A ring of 19 squares around 2/5 of a flux quantum

A B C D · ·
E F ○ G H I
J K ○ L M N
O P Q R S ·

A flux f = 2/5 threads the hole ○, and the lettered unit squares are field-free, with Neumann walls. Bound the lowest eigenvalue λ₁ of the continuum magnetic Laplacian.

Bounds, including those on the difference between two levels, are rounded outwards (lower ones down, upper ones up). Gaps and that difference come from the printed bounds.

For an upper bound, let ψ have constant modulus, and let its phase change only across the strips from the hole to the outside: C and Q of length 1; EF and JK of length 2; GHI and LMN of length 3. They add like resistors, to Σ1/length = 11/3, so λ₁ ≤ (4π/5)²/(19×11/3) ≤ 0.0907.

From below, split ψ into its means on the squares and a remainder, which costs at least π². That gives 1/λ₁ ≤ 1/a + 1/π², where a is the lowest level of the squares' graph Laplacian, with the phase 4π/5 on PQ. Less 0.0386, that matrix has these Gaussian pivots:

square | neighbours | diagonal | pivot
A | B E | 1.9614 | 1.961
B | A C F | 2.9614 | 2.452
C | B D | 1.9614 | 1.553
D | C G | 1.9614 | 1.318
E | A F J | 2.9614 | 2.304
F | B E K | 2.9614 | 1.673
G | D H L | 2.9614 | 2.159
H | G I M | 2.9614 | 2.498
I | H N | 1.9614 | 1.561
J | E K O | 2.9614 | 2.331
K | F J P | 2.9614 | 1.573
L | G M R | 2.9614 | 2.377
M | H L N S | 3.9614 | 2.811
N | I M | 1.9614 | 0.693
O | J P | 1.9614 | 1.311
P | K O Q | 2.9614 | 0.871
Q | P R | 1.9614 | 0.813
R | L Q S | 2.9614 | 1.362
S | M R | 1.9614 | 0.0011

All 19 are positive, so a > 0.0386 and λ₁ ≥ 0.0384. On Crouzeix–Raviart triangles of diameter h:

h | edges | Liu's bound | linear Ritz | gap/Ritz | time
1 | 127 | 0.0426 | 0.0533 | 20% | 10 ms
1/2 | 482 | 0.0453 | 0.0496 | 8.7% | 30 ms
1/4 | 1876 | 0.0465 | 0.0482 | 3.5% | 60 ms
1/8 | 7400 | 0.04698 | 0.04766 | 1.4% | 0.2 s

Given Liu's bound on a higher level, Lehmann–Goerisch with quartic elements encloses two.

f | graph bound | given | λ₁ | λ₂ | strips' bound
1/10 | 0.00252 | λ₃ ≥ 0.528 | 0.003092 to 0.003093 | 0.1786 to 0.1787 | 3π²/5225 ≤ 0.00567
1/5 | 0.00998 | λ₃ ≥ 0.55 | 0.01227 to 0.01228 | 0.1583 to 0.1584 | 12π²/5225 ≤ 0.0227
3/10 | 0.0222 | λ₃ ≥ 0.577 | 0.02724 to 0.02725 | 0.1311 to 0.1312 | 27π²/5225 ≤ 0.0511
2/5 | 0.0384 | λ₃ ≥ 0.599 | 0.04731 to 0.04732 | 0.1020 to 0.1021 | 48π²/5225 ≤ 0.0907
9/20 | 0.0474 | λ₃ ≥ 0.606 | 0.05860 to 0.05861 | 0.08835 to 0.08836 | 243π²/20900 ≤ 0.115
1/2 | 0.0535 | λ₃ ≥ 0.608 | 0.06662 to 0.06664 | 0.07950 to 0.07951 | 3π²/209 ≤ 0.142

At f = 1/2 they avoid crossing by 0.0128 to 0.0129, and the lower quartic state has these probabilities, in percent and uncertified:

 0.3  0.1  1.1  3.9    ·    ·
 0.8  0.6    ○  7.0  9.5 11.1
 1.8  2.0    ○  8.9 10.2 11.3
 2.7  3.6  6.0  8.8 10.3    ·